The magnetization curve of the spin-(3/2, ½, 1, ½) Heisenberg chain with bond pattern J, J, J′, J′

Each cell n ∈ ℤ has spins aₙ, bₙ, cₙ and dₙ of lengths 3/2, ½, 1 and ½ (ħ = 1), and

H = H₀ − h Sᶻ_total, with H₀ = Σₙ [aₙ·bₙ + bₙ·cₙ + 0.75 (cₙ·dₙ + dₙ·aₙ₊₁)].

Bound M, the ground state's Sᶻ per cell, for h ≥ 0.

Bounds on energies, M and h are rounded outwards (lower ones down, upper ones up). Widths come from the printed bounds.

Let e(h) be the ground-state energy per cell. At h = 1.5, the translates of

K = a₂·b₂ + b₂·c₂ + 0.2 c₁·d₁ + 0.55 c₂·d₂ + 0.75 d₁·a₂ − 1.5 aᶻ₂ − 1.5 bᶻ₂ − 1.5 cᶻ₂ − 0.9 dᶻ₁ − 0.6 dᶻ₂

add up to H. The lowest sectors of K begin at −5.076 for total Sᶻ = 0 (60 states), −5.203 for 1 (53), −5.260 for 2 (36) and −5.257 for 3 (18). So e(1.5) ≥ −5.260.

Below, L ≤ e comes in the same way from clusters of up to nine spins, with optimized weights. These are separate certificates, which are not printed, and L(1.5) = −5.2504 improves on the bound from K. A matrix-product state with ⟨H₀⟩ ≤ ε and magnetization m (both rounded safely) gives e ≤ U = ε − hm, rounded up. Reversing all spins shows that M ≥ 0 for h > 0. A ground state at h is a trial state at h′, so (h′ − h)M ≤ U(h) − L(h′), and the best h′ on each side gives the last column. A cluster certificate proves M = 3.5 for h > 3.198.

h | ε | m | U | L | proved M
0 | −2.9992 | 1.5 | −2.9992 | −3.015 | within ±1.51
0.25 | −2.9992 | 1.5 | −3.3742 | −3.3773 | 1.436 to 1.501
0.5 | −2.9992 | 1.5 | −3.7492 | −3.7508 | 1.487 to 1.502
0.75 | −2.9992 | 1.5 | −4.1242 | −4.1253 | 1.4938 to 1.5016
1 | −2.99924 | 1.5 | −4.49924 | −4.50007 | 1.4968 to 1.5024
1.25 | −2.99924 | 1.5 | −4.87424 | −4.87506 | 1.4979 to 1.5047
1.5 | −2.9992 | 1.5 | −5.2492 | −5.2504 | 1.498 to 1.510
1.75 | −2.9992 | 1.5 | −5.6242 | −5.6266 | 1.49 to 1.66
2 | −2.2296 | 1.8976 | −6.0248 | −6.037 | 1.59 to 2.21
2.25 | −0.949 | 2.5 | −6.574 | −6.5762 | 2.14 to 2.51
2.5 | −0.949 | 2.5 | −7.199 | −7.2002 | 2.491 to 2.503
2.75 | −0.94906 | 2.5 | −7.82406 | −7.8247 | 2.4957 to 2.5054
3 | −0.949 | 2.5 | −8.449 | −8.4504 | 2.49 to 2.96
3.25 | 2.1875 | 3.5 | −9.1875 | −9.1875 | 3.5

The trial energy −2.99924 − 1.5h exceeds L(0.25) by at most 0.00306 and L(1.75) by at most 0.00236, so 1.5 − 0.00306/(h − 0.25) ≤ M ≤ 1.5 + 0.00236/(1.75 − h) in between. For 0.4375 ≤ h ≤ 1.3125, this keeps M within 1.483 to 1.506, where 3/2 is 3/7 of saturation. The trial state at h = 1 has, averaged over n, ⟨aᶻₙ⟩ = 1.287, ⟨bᶻₙ⟩ = −0.326, ⟨cᶻₙ⟩ = 0.874, ⟨dᶻₙ⟩ = −0.335, ⟨aₙ·bₙ⟩ = −1.045, ⟨bₙ·cₙ⟩ = −0.673, ⟨cₙ·dₙ⟩ = −0.663 and ⟨dₙ·aₙ₊₁⟩ = −1.044.

The trial energy −0.94906 − 2.5h exceeds L(2.25) by at most 0.00214 and L(3) by at most 0.00134, so 2.5 − 0.00214/(h − 2.25) ≤ M ≤ 2.5 + 0.00134/(3 − h) in between. For 2.4375 ≤ h ≤ 2.8125, this keeps M within 2.488 to 2.508, where 5/2 is 5/7 of saturation. The trial state at h = 2.75 has, averaged over n, ⟨aᶻₙ⟩ = 1.355, ⟨bᶻₙ⟩ = −0.213, ⟨cᶻₙ⟩ = 0.914, ⟨dᶻₙ⟩ = 0.444, ⟨aₙ·bₙ⟩ = −0.948, ⟨bₙ·cₙ⟩ = −0.602, ⟨cₙ·dₙ⟩ = 0.344 and ⟨dₙ·aₙ₊₁⟩ = 0.458.

At h = 1, the rows 0.5 and 1.5 give (−3.7508 + 4.49924)/0.5 ≤ M ≤ (−4.49924 + 5.2504)/0.5. That interval depends on the cluster (a run of sites in the order a₁, b₁, c₁, d₁, a₂, …) as follows. The row c₁…d₂ beats the −5.260 of K on the same cluster, because K has simple weights in place of the optimal ones.

best of up to three clusters of each length, by the sum of both L | L(0.5) | L(1.5) | M(1) | width, as a part of saturation | time
c₁…c₂ | −3.823 | −5.439 | 1.35 to 1.88 | 15% | 0.06 s
c₁…d₂ | −3.763 | −5.2591 | 1.472 to 1.520 | 1.4% | 0.2 s
b₁…d₂ | −3.755 | −5.2526 | 1.488 to 1.507 | 0.54% | 0.2 s
a₁…d₂ | −3.7519 | −5.2524 | 1.494 to 1.507 | 0.37% | 0.6 s
first table (up to 9 spins) | −3.7508 | −5.2504 | 1.4968 to 1.5024 | 0.16% | 1 s

The rounded table can't prove an exactly flat plateau, but it limits how wide one can be. A state of magnetization M has ⟨H₀⟩ ≥ L + hM for every row of the first table. To be a ground state it must lie at or below every trial energy, which is possible only between the fields listed here for chosen values of M.

M | ⟨H₀⟩ ≥ | lowest h | highest h
1/2 | −3.015 | 0 | (−2.99924 + 3.015)/(1.5 − 0.5) ≤ 0.02
3/2 | −3.00006 | 0 | (−2.2296 + 3.00006)/(1.8976 − 1.5) ≤ 1.94
5/2 | −0.9497 | (−0.9497 + 2.2296)/(2.5 − 1.8976) ≥ 2.12 | (2.1875 + 0.9497)/(3.5 − 2.5) ≤ 3.14